Energy bounds for the spin-½ XXZ chain with bonds from the substitution A → AB, B → BAA

An infinite chain has spins Sₙ of length ½ (ħ = 1). A bond of type A adds SˣₙSˣₙ₊₁ + SʸₙSʸₙ₊₁ + 0.5 SᶻₙSᶻₙ₊₁ to H, and one of type B adds −0.5 (SˣₙSˣₙ₊₁ + SʸₙSʸₙ₊₁) − 0.25 SᶻₙSᶻₙ₊₁. The letters are those of the infinite word that A → AB, B → BAA generates. Bound the ground-state energy per site, e.

Bounds are rounded outwards (lower ones down, upper ones up). Gaps come from the printed bounds.

The word begins ABBAABAAABABBAAABABABBAA. The letter counts transform by [[1, 2], [1, 1]], with leading eigenvalue 1 + √2, so A and B have frequencies 2 − √2 and −1 + √2. Counting longer words in the substituted ones gives theirs likewise. Share each term equally among the windows of three spins that hold it. H is the sum of the windows' operators, so e is at least the mean of their lowest levels.

bonds | frequency | operator | lowest level
AA | (2 − √2)/2 | 0.5 (Sˣ₁Sˣ₂ + Sʸ₁Sʸ₂) + 0.25 Sᶻ₁Sᶻ₂ + 0.5 (Sˣ₂Sˣ₃ + Sʸ₂Sʸ₃) + 0.25 Sᶻ₂Sᶻ₃ | −(1 + √33)/16 ≈ −0.4215
AB | (2 − √2)/2 | 0.5 (Sˣ₁Sˣ₂ + Sʸ₁Sʸ₂) + 0.25 Sᶻ₁Sᶻ₂ − 0.25 (Sˣ₂Sˣ₃ + Sʸ₂Sʸ₃) − 0.125 Sᶻ₂Sᶻ₃ | −0.3312
BA | (2 − √2)/2 | −0.25 (Sˣ₁Sˣ₂ + Sʸ₁Sʸ₂) − 0.125 Sᶻ₁Sᶻ₂ + 0.5 (Sˣ₂Sˣ₃ + Sʸ₂Sʸ₃) + 0.25 Sᶻ₂Sᶻ₃ | −0.3312
BB | (−4 + 3√2)/2 | −0.25 (Sˣ₁Sˣ₂ + Sʸ₁Sʸ₂) − 0.125 Sᶻ₁Sᶻ₂ − 0.25 (Sˣ₂Sˣ₃ + Sʸ₂Sʸ₃) − 0.125 Sᶻ₂Sᶻ₃ | (1 − √33)/32 ≈ −0.1483

So e ≥ −0.3355.

On four spins equal shares give −0.3396. Shares may depend on the word, if they still add up along the chain. These optimized and rounded ones do better:

bonds | frequency | operator | lowest level
AAA | (−4 + 3√2)/2 | 0.18 (Sˣ₁Sˣ₂ + Sʸ₁Sʸ₂) + 0.34 Sᶻ₁Sᶻ₂ + 0.64 (Sˣ₂Sˣ₃ + Sʸ₂Sʸ₃) − 0.18 Sᶻ₂Sᶻ₃ + 0.18 (Sˣ₃Sˣ₄ + Sʸ₃Sʸ₄) + 0.34 Sᶻ₃Sᶻ₄ | −0.4323
AAB | 3 − 2√2 | 0.18 (Sˣ₁Sˣ₂ + Sʸ₁Sʸ₂) + 0.34 Sᶻ₁Sᶻ₂ + 0.72 (Sˣ₂Sˣ₃ + Sʸ₂Sʸ₃) − 0.22 Sᶻ₂Sᶻ₃ − 0.08 (Sˣ₃Sˣ₄ + Sʸ₃Sʸ₄) − 0.07 Sᶻ₃Sᶻ₄ | −0.3559
ABA | 3 − 2√2 | 0.1 (Sˣ₁Sˣ₂ + Sʸ₁Sʸ₂) + 0.38 Sᶻ₁Sᶻ₂ − 0.34 (Sˣ₂Sˣ₃ + Sʸ₂Sʸ₃) − 0.1 Sᶻ₂Sᶻ₃ + 0.1 (Sˣ₃Sˣ₄ + Sʸ₃Sʸ₄) + 0.38 Sᶻ₃Sᶻ₄ | −0.3172
ABB | (−4 + 3√2)/2 | 0.1 (Sˣ₁Sˣ₂ + Sʸ₁Sʸ₂) + 0.38 Sᶻ₁Sᶻ₂ − 0.42 (Sˣ₂Sˣ₃ + Sʸ₂Sʸ₃) − 0.18 Sᶻ₂Sᶻ₃ − 0.01 Sᶻ₃Sᶻ₄ | −0.2125
BAA | 3 − 2√2 | −0.08 (Sˣ₁Sˣ₂ + Sʸ₁Sʸ₂) − 0.08 Sᶻ₁Sᶻ₂ + 0.72 (Sˣ₂Sˣ₃ + Sʸ₂Sʸ₃) − 0.22 Sᶻ₂Sᶻ₃ + 0.18 (Sˣ₃Sˣ₄ + Sʸ₃Sʸ₄) + 0.34 Sᶻ₃Sᶻ₄ | −0.3549
BAB | (−4 + 3√2)/2 | −0.08 (Sˣ₁Sˣ₂ + Sʸ₁Sʸ₂) − 0.08 Sᶻ₁Sᶻ₂ + 0.8 (Sˣ₂Sˣ₃ + Sʸ₂Sʸ₃) − 0.26 Sᶻ₂Sᶻ₃ − 0.08 (Sˣ₃Sˣ₄ + Sʸ₃Sʸ₄) − 0.07 Sᶻ₃Sᶻ₄ | −0.3460
BBA | (−4 + 3√2)/2 | −0.42 (Sˣ₂Sˣ₃ + Sʸ₂Sʸ₃) − 0.16 Sᶻ₂Sᶻ₃ + 0.1 (Sˣ₃Sˣ₄ + Sʸ₃Sʸ₄) + 0.38 Sᶻ₃Sᶻ₄ | −0.2134

So e ≥ −0.3225.

From above, cut the chain into blocks in symmetrized ground states, so that cut bonds average to zero. For example, open blocks have ground energies −0.625 for A, −0.188 for B, −1.356 for AAA, −0.991 for AAB, −1.271 for ABA, −0.845 for ABB and −0.750 for BAB. Optimized cuts give e ≤ −0.268 for blocks of up to 2 spins, −0.292 for 4, −0.296 for 6, −0.2984 for 8, −0.2993 for 10, −0.3001 for 12 and −0.3005 for 14. With up to six, the main blocks are AAABA (30% of the spins), BAAA (15%) and BAAAB (12%). After 8 substitutions A and B become blocks of 985 and 1393 spins that tile the chain with the frequencies of A and B. On them, matrix-product states of bond dimension 16 have energies of at most −298.273 and −422.060, so the mean energy over the mean length gives e ≤ −0.3029.

In the optimized lower bounds below, each window may pass to the next any operator on their common spins, which can beat the shares printed above. A gap is the distance to −0.3029, as a fraction of |e| ≈ 0.3029.

spins | words | equal shares | gap | optimized | gap | time
3 | 4 | −0.3355 | 11% | −0.3355 | 11% | 0.1 s
4 | 7 | −0.3396 | 12% | −0.3221 | 6.3% | 0.4 s
5 | 11 | −0.3224 | 6.4% | −0.3091 | 2.0% | 1 s
6 | 15 | −0.324 | 7.0% | −0.3072 | 1.4% | 4 s

Hence −0.3072 ≤ e ≤ −0.3029. The lower bound comes from the optimized windows of six spins in this table, by a separate certificate that is not printed.